Counting the levels of a Coulomb-plus-two-thirds-power potential for bottom–charm mesons

In the continuum in three dimensions, H = −0.4∇² + V(r), in GeV and GeV⁻¹, for a reduced mass of 1.25, with V(r) = −0.4/r + 0.4r^(2/3). For E = 2, 1.7 and 1.4, limit the number N(ℓ) of levels below E with angular momentum ℓ, and the total Σ(2ℓ + 1)N(ℓ).

Limits and their constants are rounded outwards to the digits shown (lower ones down, upper ones up), before being turned into whole counts. The tables' limits and the percentages come from the printed numbers.

In t = ln r, N(ℓ) counts the levels of −d²/dt² − q below −λ², where λ = ℓ + ½ and q = r²(E − V)/0.4. At E = 2, q = r + 5r² − r^(8/3), which peaks at r ≈ 7.4 and vanishes at 11.5. As q ≤ 73.26 ≤ 9.5², only ℓ ≤ 8 can count (Hardy). Each nodal interval needs its own share of ∫q₊^p dt, where q₊ = max(q, 0) (Bargmann for p = 1, otherwise Glaser–Martin–Grosse–Thirring):
∫q₊ dt ≈ 89.453, times 1/2, gives N ≤ 44.73/λ
∫q₊² dt ≈ 4398.3, times 3/16, gives N ≤ 824.7/λ³
∫q₊⁴ dt ≈ 1.6276×10⁷, times 945/8192, gives N ≤ 1878000/λ⁷
∫√q₊ dt ≈ 16.604, times 2/π, gives N ≤ 10.58, as V is monotonic (Calogero–Cohn)
Solvable wells in t, with y ∝ r^b, give both limits. Morse's c + A(2y − y²) has ⌈(√A − √(λ² − c))/|b| − ½⌉ levels. Pöschl and Teller's c + Ay/(1 + y)² has ⌈(√(A + b²/4) − 2√(λ² − c))/b − ½⌉ levels. A negative count means none. Interval arithmetic proves:
(a) Aimed at ℓ = 6, y = (r/7.4)^(3/2) allows q ≥ −12.76 + 86(2y − y²), so N ≥ ⌈5.682 − 2√(λ² + 12.76)/3⌉.
(b) Aimed at ℓ = 0, y = (r/7)^(3/2) allows q ≥ −4.09 + 69(2y − y²), so N ≥ ⌈5.037 − 2√(λ² + 4.09)/3⌉.
(c) Aimed at ℓ = 6, y = (r/7)⁴ allows q ≤ 26.63 + 196y/(1 + y)², so N ≤ ⌈3.036 − √(λ² − 26.63)/2⌉ for λ² > 26.63.
(d) Aimed at ℓ = 0, y = (r/7)^(5/4) allows q ≤ 0.01 + 75(2y − y²), so N ≤ ⌈6.429 − 4√(λ² − 0.01)/5⌉.
The table has the three integral limits that depend on λ, which are to be rounded down, and the lettered ones, which are to be rounded up. Then come the range that all the limits prove, Calogero and Cohn's included, and the true N from a validated node count.
ℓ | p=1 | p=2 | p=4 | (a) | (b) | (c) | (d) | proved | N
0 | 89.5 | 6600 | 241000000 | 3.27 | 3.64 | none | 6.04 | 4–7 | 5
1 | 29.9 | 245 | 110000 | 3.09 | 3.35 | none | 5.24 | 4–6 | 4
2 | 17.9 | 52.8 | 3080 | 2.77 | 2.89 | none | 4.44 | 3–5 | 4
3 | 12.8 | 19.3 | 292 | 2.34 | 2.34 | none | 3.64 | 3–4 | 3
4 | 9.94 | 9.06 | 50.3 | 1.85 | 1.74 | none | 2.83 | 2–3 | 2
5 | 8.14 | 4.96 | 12.4 | 1.30 | 1.13 | 2.09 | 2.03 | 2–3 | 2
6 | 6.89 | 3.01 | 3.84 | 0.73 | 0.49 | 1.06 | 1.23 | 1–2 | 1
7 | 5.97 | 1.96 | 1.41 | 0.14 | −0.15 | 0.32 | 0.43 | 1 | 1
8 | 5.27 | 1.35 | 0.59 | −0.47 | −0.79 | −0.34 | −0.37 | 0 | 0
The total, 126, is bracketed by 4 + 12 + 15 + 21 + 18 + 22 + 13 + 15 = 120 and 7 + 18 + 25 + 28 + 27 + 33 + 26 + 15 = 179. For ℓ ≤ 8, Bargmann alone allows 752, and all the integrals 339. Numerically, as λ rises from ½, N drops at λ ≈ 1.14, 2.81, 4.48, 6.13 and 7.75. These have Σλ ≈ 22.31 and Σλ³ ≈ 809.4, which are 50% and 98% of their Lieb–Thirring limits, 44.73 and 824.7.

At E = 1.7, q = r + 4.25r² − r^(8/3), which peaks at r ≈ 5.9 and vanishes at 9.10. As q ≤ 40.19 ≤ 6.5², only ℓ ≤ 5 can count. The integrals are about 49.716, 1336.3, 1486400 and 12.572, so N ≤ 24.86/λ, 250.6/λ³, 171500/λ⁷ and 8.01.
(a) Aimed at ℓ = 4, y = (r/5.9)^(3/2) allows q ≥ −8.9 + 49(2y − y²), so N ≥ ⌈25/6 − 2√(λ² + 8.9)/3⌉.
(b) Aimed at ℓ = 0, y = (r/5.6)^(3/2) allows q ≥ −2.27 + 39(2y − y²), so N ≥ ⌈3.663 − 2√(λ² + 2.27)/3⌉.
(c) Aimed at ℓ = 4, y = (r/5.4)⁴ allows q ≤ 13.04 + 120y/(1 + y)², so N ≤ ⌈2.284 − √(λ² − 13.04)/2⌉ for λ² > 13.04.
(d) Aimed at ℓ = 0, y = (r/5.9)^(5/4) allows q ≤ 0.01 + 41(2y − y²), so N ≤ ⌈4.623 − 4√(λ² − 0.01)/5⌉.
ℓ | p=1 | p=2 | p=4 | (a) | (b) | (c) | (d) | proved | N
0 | 49.8 | 2010 | 22000000 | 2.15 | 2.60 | none | 4.24 | 3–5 | 4
1 | 16.6 | 74.3 | 10100 | 1.94 | 2.24 | none | 3.43 | 3–4 | 3
2 | 9.95 | 16.1 | 281 | 1.57 | 1.71 | none | 2.63 | 2–3 | 2
3 | 7.11 | 5.85 | 26.7 | 1.10 | 1.12 | none | 1.83 | 2 | 2
4 | 5.53 | 2.76 | 4.59 | 0.56 | 0.49 | 0.95 | 1.03 | 1 | 1
5 | 4.52 | 1.51 | 1.13 | −0.01 | −0.14 | 0.21 | 0.23 | 0–1 | 1
The total, 57, is bracketed by 3 + 9 + 10 + 14 + 9 = 45 and 5 + 12 + 15 + 14 + 9 + 11 = 66.

At E = 1.4, q = r + 3.5r² − r^(8/3), which peaks at r ≈ 4.5 and vanishes at 6.96. As q ≤ 20.19 ≤ 4.5², only ℓ ≤ 3 can count. The integrals are about 25.513, 342.53, 95924 and 9.2057, so N ≤ 12.76/λ, 64.23/λ³, 11070/λ⁷ and 5.87.
(a) Aimed at ℓ = 0, y = (r/4.2)^(3/2) allows q ≥ −0.47 + 18(2y − y²), so N ≥ ⌈2.328 − 2√(λ² + 0.47)/3⌉.
(b) Aimed at ℓ = 2, y = (r/4.5)^(5/4) allows q ≤ 0.2 + 20(2y − y²), so N ≤ ⌈3.078 − 4√(λ² − 0.2)/5⌉.
(c) Aimed at ℓ = 0, y = (r/4.2)^(5/4) allows q ≤ 0.01 + 21(2y − y²), so N ≤ ⌈3.167 − 4√(λ² − 0.01)/5⌉.
ℓ | p=1 | p=2 | p=4 | (a) | (b) | (c) | proved | N
0 | 25.6 | 514 | 1420000 | 1.76 | 2.90 | 2.78 | 2–3 | 3
1 | 8.51 | 19.1 | 648 | 1.22 | 1.94 | 1.97 | 2 | 2
2 | 5.11 | 4.12 | 18.2 | 0.59 | 1.12 | 1.17 | 1–2 | 1
3 | 3.65 | 1.50 | 1.73 | −0.05 | 0.31 | 0.37 | 0–1 | 1
The total, 21, is bracketed by 2 + 6 + 5 = 13 and 3 + 6 + 10 + 7 = 26.